Width of the third band of the optical superlattice 0.6 cos 4x + 1.5 cos 6x

An atom on the infinite line has H = −d²/dx² + V with V = 0.6 cos 4x + 1.5 cos 6x, of period π, in recoil units. Bound the width of band 3, counting the lowest as 1.

Bounds are rounded outwards (lower ones down, upper ones up). Percentages, and bounds on the width for this V, come from the printed numbers.

V is even, so by Floquet theory gap n lies between the levels aₙ and bₙ that grow out of cos nx and sin nx. Band 3 runs from max(a₂, b₂) to min(a₃, b₃), and bounding all four as below shows that these are a₂ and b₃. Subdividing the period proves V ≥ v = −1.84, against −2.1 from the amplitudes alone.

a₂ is the second level among 1, cos 2x, cos 4x, …, where
V × 1 = 0.6 cos 4x + 1.5 cos 6x
V cos 2x = 0.3 cos 2x + 0.75 cos 4x + 0.3 cos 6x + 0.75 cos 8x
V cos 4x = 0.3 + 0.75 cos 2x + 0.3 cos 8x + 0.75 cos 10x
Twice the mean of f(H − E)g, for f and g up to cos 4x, is the matrix

  [−2E, 0, 0.6]
  [0, 4.3 − E, 0.75]
  [0.6, 0.75, 16 − E]

At E = 4.253 its pivots in Gaussian elimination (exact in sign) are −8.51, 0.0470 and −0.179. As two are negative, min–max gives a₂ < 4.253. On the omitted waves H − E ≥ q² + v − E, where q ≥ 6 is the wave number. So the Schur complement is at least the matrix minus Σ uuᵀ/(q² + v − E), with u each wave's column of couplings. For the lower bound take E = 4.24:

omitted | u | denominator
cos 6x | (1.5, 0.3, 0) | 36 − 1.84 − 4.24 = 29.92
cos 8x | (0, 0.75, 0.3) | 64 − 1.84 − 4.24 = 57.92
cos 10x | (0, 0, 0.75) | 100 − 1.84 − 4.24 = 93.92

The entries that change are
(1, 1): −8.48 − 2.25/29.92 ≈ −8.5552005
(1, 2): 0 − 0.45/29.92 ≈ −0.0150401
(2, 2): 0.06 − 0.09/29.92 − 0.5625/57.92 ≈ 0.0472803
(2, 3): 0.75 − 0.225/57.92 ≈ 0.7461153
(3, 3): 11.76 − 0.09/57.92 − 0.5625/93.92 ≈ 11.7524570

The pivots become −8.56, 0.0473 and 0.0602. As only one is negative, a₂ ≥ 4.24.

b₃ is the second level among sin x, sin 3x, sin 5x, …, where
V sin x = −0.3 sin 3x − 0.45 sin 5x + 0.75 sin 7x
V sin 3x = −0.3 sin x − 0.75 sin 3x + 0.3 sin 7x + 0.75 sin 9x
V sin 5x = −0.45 sin x + 0.3 sin 9x + 0.75 sin 11x
Up to sin 5x the matrix is

  [1 − E, −0.3, −0.45]
  [−0.3, 8.25 − E, 0]
  [−0.45, 0, 25 − E]

At E = 8.263 its pivots are −7.26, −0.000608 and 17.3. As two are negative, b₃ < 8.263. For the lower bound take E = 8.252:

omitted | u | denominator
sin 7x | (0.75, 0.3, 0) | 49 − 1.84 − 8.252 = 38.908
sin 9x | (0, 0.75, 0.3) | 81 − 1.84 − 8.252 = 70.908
sin 11x | (0, 0, 0.75) | 121 − 1.84 − 8.252 = 110.908

The entries that change are
(1, 1): −7.252 − 0.5625/38.908 ≈ −7.266457
(1, 2): −0.3 − 0.225/38.908 ≈ −0.305783
(2, 2): −0.002 − 0.09/38.908 − 0.5625/70.908 ≈ −0.012246
(2, 3): 0 − 0.225/70.908 ≈ −0.003173
(3, 3): 16.748 − 0.09/70.908 − 0.5625/110.908 ≈ 16.741659

The pivots become −7.27, 0.000622 and 16.4. As only one is negative, b₃ ≥ 8.252.

So 3.999 ≤ b₃ − a₂ ≤ 4.023. With other numbers of waves in each sector:

waves | a₂ | b₃ | uncertainty/width | time
2 | [4.231, 4.301] | [8.2525, 8.2624] | 2.0% | 2 ms
3 | [4.240, 4.253] | [8.2526, 8.2624] | 0.57% | 2 ms
4 | [4.2404, 4.2497] | [8.2526, 8.2607] | 0.43% | 2 ms
5 | [4.240682, 4.240710] | [8.25288870, 8.25288946] | 0.00072% | 2 ms

The width therefore lies in [4.01217870, 4.01220746], about 80% of the free value 9 − 4.

A band's Wannier function is centred on x = 0 if its two edges have the same parity, and on π/2 otherwise (Kohn, Zak). Certified with up to 24 waves, and rounded outwards:

band | bottom | top | centre
1 | a₀ ≥ −0.043 | a₁ ≤ 0.933 | 0
2 | b₁ ≥ 0.967 | b₂ ≤ 3.642 | 0
3 | a₂ ≥ 4.240 | b₃ ≤ 8.253 | π/2
4 | a₃ ≥ 9.749 | b₄ ≤ 16.038 | π/2
5 | a₄ ≥ 16.049 | b₅ ≤ 25.001 | π/2

Changing one amplitude:

amplitude of cos 6x | width of band 3
−1.5 | [4.01, 4.02]
0 | [4.71, 4.72]
0.75 | [4.34, 4.35]
1.5 | [4.01, 4.02]
3 | [3.40, 3.41]
4.5 | [2.89, 2.90]